A quantum dot with 25 nuclei, in a field

An electron spin 1/2 has H = 700 Sᶻ + Σ A S·I (model values, MHz) with 1 × ⁷¹Ga (I = 3/2, A = 60), 12 × ⁷¹Ga (I = 3/2, A = 24) and 12 × ⁷¹Ga (I = 3/2, A = 10). Bound the lowest energy E at M = Sᶻ + Σ Iᶻ = −23, 0 and 19.

Bounds are rounded outwards (lower ones down, upper ones up), and the pieces' minima and the coefficients in Hψ/ψ are rounded down. Gains and percentages come from the printed bounds.

A star of bonds has no sign problem, so by Perron–Frobenius each group's total spin K is maximal in the lowest state, K = (3/2, 18, 18). Give each a piece A S·K + βSᶻ − μm, with m = Sᶻ + Kᶻ. These sum to H − μM if Σβ = 700 + 2μ, and then E ≥ μM + the sum of their minima. Their lower Breit–Rabi levels are −A/4 − μm − ½√(A²(K+½)² + 2Aβm + β²), or AK/2 ± β/2 − μm in the stretched states m = ±(K+½). With μ = 0, β = (397, 213, 90) gives E ≥ −249.334 − 330.587 − 138.354 = −718.275 at every M.

Barta's bound is E ≥ min Hψ/ψ for any ψ > 0, with the off-diagonal elements made negative. View a group as 2K qubits with n up, and take ψ = Π zⁿ. To the diagonal energy, flip-flops add −Σ|A|z(2K − n)/2 with the electron up, and −Σ|A|n/(2z) with it down.

M = −23. The basis state Sᶻ = −1/2, Kᶻ = (3/2, −6, −18) gives E ≤ −(700 + 60×3/2 − 24×6 − 10×18)/2 = −233. With μ = −10 the minima are:
  A = 60, β = 46, at m = 0: −15 − ½√(120² + 46²) ≥ −79.258
  A = 24, β = 417, at m = −13/2: −6 − 65 − ½√(444² − 130104 + 417²) ≥ −316.419
  A = 10, β = 217, at m = −33/2: −2.5 − 165 − ½√(185² − 71610 + 217²) ≥ −216.755
So E ≥ −79.258 − 316.419 − 216.755 + 230 = −382.432. With z = (1.5, 0.85, 0.24), Hψ/ψ is at least:
  electron up, Σn = 14: −546.4 + 75n₁ + 22.2n₂ + 6.2n₃, least at (0, 0, 14): −459.6
  electron down, Σn = 15: 1 − 50n₁ − 26.118n₂ − 25.834n₃, least at (3, 12, 0): −462.416
So E ≥ −462.416 by Barta. Diagonalizing 112 states certifies [−355.261, −355.260], with ⟨Kᶻ⟩ ≈ (0.40, −6.98, −16.14).

M = 0. The basis state Sᶻ = −1/2, Kᶻ = (3/2, 17, −18) gives E ≤ −(700 + 60×3/2 + 24×17 − 10×18)/2 = −509. With μ = −6 the minima are:
  A = 60, β = 69, at m = 1: −15 + 6 − ½√(120² + 8280 + 69²) ≥ −91.827
  A = 24, β = 324, at m = 15/2: −6 + 45 − ½√(444² + 116640 + 324²) ≥ −284.556
  A = 10, β = 295, at m = −21/2: −2.5 − 63 − ½√(185² − 61950 + 295²) ≥ −187.258
So E ≥ −91.827 − 284.556 − 187.258 = −563.641. With z = (1.9, 1.9, 1), Hψ/ψ is at least:
  electron up, Σn = 37: −1172.8 + 87n₁ + 34.8n₂ + 10n₃, least at (0, 1, 36): −778
  electron down, Σn = 38: 1 − 45.79n₁ − 18.316n₂ − 10n₃, least at (3, 35, 0): −777.43
So E ≥ −778 by Barta. Diagonalizing 288 states certifies [−539.273, −539.272], with ⟨Kᶻ⟩ ≈ (1.16, 9.77, −10.51).

M = 19. The basis state Sᶻ = −1/2, Kᶻ = (3/2, 18, 0) gives E ≤ −(700 + 60×3/2 + 24×18)/2 = −611. With μ = −4 the minima are:
  A = 60, β = 156, at m = 1: −15 + 4 − ½√(120² + 18720 + 156²) ≥ −130.850
  A = 24, β = 208, at m = 29/2: −6 + 58 − ½√(444² + 144768 + 208²) ≥ −258.310
  A = 10, β = 328, at m = 9/2: −2.5 + 18 − ½√(185² + 29520 + 328²) ≥ −191.460
So E ≥ −130.850 − 258.310 − 191.460 − 76 = −656.62. With z = (2.99, 4.64, 12.5), Hψ/ψ is at least:
  electron up, Σn = 56: −4524.58 + 119.7n₁ + 67.68n₂ + 67.5n₃, least at (0, 20, 36): −740.98
  electron down, Σn = 57: 1 − 40.034n₁ − 14.587n₂ − 5.4n₃, least at (3, 36, 18): −741.434
So E ≥ −741.434 by Barta. Diagonalizing 144 states certifies [−635.787, −635.786], with ⟨Kᶻ⟩ ≈ (1.37, 15.38, 2.71).

Each bound's distance from the upper end of E's enclosure, relative to that end's gain below the basis state. The last two bounds optimize a log ψ that is quadratic in the n's:
M | gain | pieces | Barta | quadratic, lower | quadratic, upper
−23 | 122.26 | 22% | 88% | −356.88 (1.3%) | −355.255 (<0.01%)
0 | 30.272 | 81% | 789% | −546.53 (24%) | −539.223 (0.16%)
19 | 24.786 | 84% | 426% | −650.54 (60%) | −635.693 (0.38%)